Free energy of the Ising ferromagnet on the king's-move lattice with two types of bond

The infinite king's-move lattice has a site at each integer (x,y). Sites that differ by (1,0), (0,1) or (1,−1) share a bond of type 1, and those that differ by (1,1) share a bond of type 2. Each site has a spin + or −, and δᵢⱼ is 1 for equal spins and 0 otherwise. The Boltzmann weight has a factor (11/10)^δᵢⱼ for each bond of type 1 and (3/2)^δᵢⱼ for each bond of type 2. Up to a shift of the energy's zero, that is H = −ΣJσᵢσⱼ with βJ₁ = 0.048 and βJ₂ = 0.203. Z sums these weights on a box of N sites with free boundaries. Bound p = lim (ln Z)/N, which is −βf per site.

Bounds are rounded outwards (lower ones down, upper ones up). Gaps and percentages come from the printed numbers.

The best product state found is uniform. By Gibbs–Bogoliubov, p is at least any state's entropy plus its mean log weight, here ln 2 + (3/2) ln(11/10) + (1/2) ln(3/2), so p ≥ 1.0388.

Order the sites by y, then x, and write the weight as a product of one factor W per site, which depends on that site and on a few earlier ones, its shield. Summing over the last site turns its W into a number R(shield), and so on backwards, so each site multiplies Z by between min R and max R. Moving a positive factor from some sites in one W to their translates in another leaves p unchanged, and can make R more even. Site 0 is the origin, and its shield is the first k of 1, 2, … = (−1,0), (1,−1), (0,−1), (−1,−1), (−2,0), (2,−1), (3,−1), (−3,0), (−4,0), (4,−1), (5,−1), (−5,0), (6,−1). Shield states are listed up to reversing all spins.

With nothing moved, only the sites that interact with site 0 matter.
W = (11/10)^(δ₀₁ + δ₀₂ + δ₀₃) · (3/2)^δ₀₄, so R(++++) = 1.997 + 1 = 2.997, R(+++−) = 1.331 + 1.500 = 2.831, R(++−+) = R(+−++) = R(+−−−) = 1.815 + 1.100 = 2.915, R(++−−) = R(+−+−) = R(+−−+) = 1.210 + 1.650 = 2.860.
Hence, rounding outwards, 2.831 ≤ e^p ≤ 2.997, and 1.040 ≤ p ≤ 1.098.

At k = 4, move factors from 1,4 to 0,3; 2,3 to 0,1 and 3,4 to 0,1.
W = (11/10)^(δ₀₁ + δ₀₂ + δ₀₃) · (3/2)^δ₀₄ · (40/39)^(δ₀₃ − δ₁₄) · (134/133)^(δ₀₁ − δ₂₃) · (33/32)^(δ₀₁ − δ₃₄), so R(++++) = 2.935, R(+++−) = 2.897, R(++−+) = 2.939, R(++−−) = 2.860, R(+−++) = 2.869, R(+−+−) = 1.289 + 1.650 = 2.939, R(+−−+) = 1.659 + 1.201 = 2.860, R(+−−−) = 2.892.
Hence, rounding outwards, 2.859 ≤ e^p ≤ 2.940, and 1.050 ≤ p ≤ 1.079.

At k = 5, move factors from 1,4 to 0,3; 2,3 to 0,1; 2,4 to 0,5 and 3,4 to 0,1.
W = (11/10)^(δ₀₁ + δ₀₂ + δ₀₃) · (3/2)^δ₀₄ · (37/36)^(δ₀₃ − δ₁₄) · (139/138)^(δ₀₁ − δ₂₃) · (49/48)^(δ₀₅ − δ₂₄) · (40/39)^(δ₀₁ − δ₃₄), so R(+++++) = 2.919, R(++++−) = 2.898, R(+++−+) = 2.921, R(+++−−) = 1.403 + 1.520 = 2.923, R(++−++) = 2.902, R(++−+−) = 2.887, R(++−−+) = 2.898, R(++−−−) = 2.907, R(+−+++) = 2.910, R(+−++−) = 2.893, R(+−+−+) = 2.901, R(+−+−−) = 2.909, R(+−−++) = 2.882, R(+−−+−) = 2.873, R(+−−−+) = 1.100 + 1.769 = 2.869, R(+−−−−) = 2.883.
Hence, rounding outwards, 2.868 ≤ e^p ≤ 2.924, and 1.053 ≤ p ≤ 1.073.

Next, arbitrary moved factors are optimized for each side separately, the lower one by a local search. The upper bound is then the Markov entropy decomposition, which replaces the entropy per site by that of a site given its shield. Gaps are relative to Δ = p − 1.0388, the gain over uniformly random states, which is 0.0256 at the midpoint of the best bounds.
k | shield states | p ≥ | p ≤ | gap/Δ | time
4 | 8 | 1.054 | 1.075 | 82% | 0.07 s
5 | 16 | 1.0604 | 1.0683 | 31% | 0.06 s
6 | 32 | 1.0635 | 1.0653 | 7.0% | 0.08 s
7 | 64 | 1.0635 | 1.0652 | 6.6% | 0.09 s
9 | 256 | 1.06420 | 1.06451 | 1.2% | 0.1 s
11 | 1,024 | 1.064328 | 1.064391 | 0.25% | 0.4 s
13 | 4,096 | 1.064352 | 1.064367 | 0.059% | 11 s

Adding (2,−1) at k = 6 divides the gap by 4.4, while adding (3,−1) at k = 7 removes 5.6% of it. The Bethe approximation, 1.0627, lies 6.5% of Δ below the best lower bound. At k = 9, the upper bound is 1.098 with nothing moved, no better with one-site factors, 1.06460 with pairs, no better with triples and 1.06451 with four-site factors, as with all factors.

The local distribution that attains the k = 13 upper bound has, uncertified, ⟨δᵢⱼ⟩ = 0.538 on type 1 and ⟨δᵢⱼ⟩ = 0.605 on type 2, against 0.500 and 0.500 in the product state. With the weight (3/2)^(δᵢⱼ) changed to w^(δᵢⱼ), w = 150/101 gives p ≤ 1.058361 and w = 303/200 gives p ≤ 1.070397. As p is convex in ln w, with slope ⟨δᵢⱼ⟩ on type 2, chords to p ≥ 1.064352 prove 0.6020 ≤ ⟨δᵢⱼ⟩ ≤ 0.6076, averaged over bonds of type 2.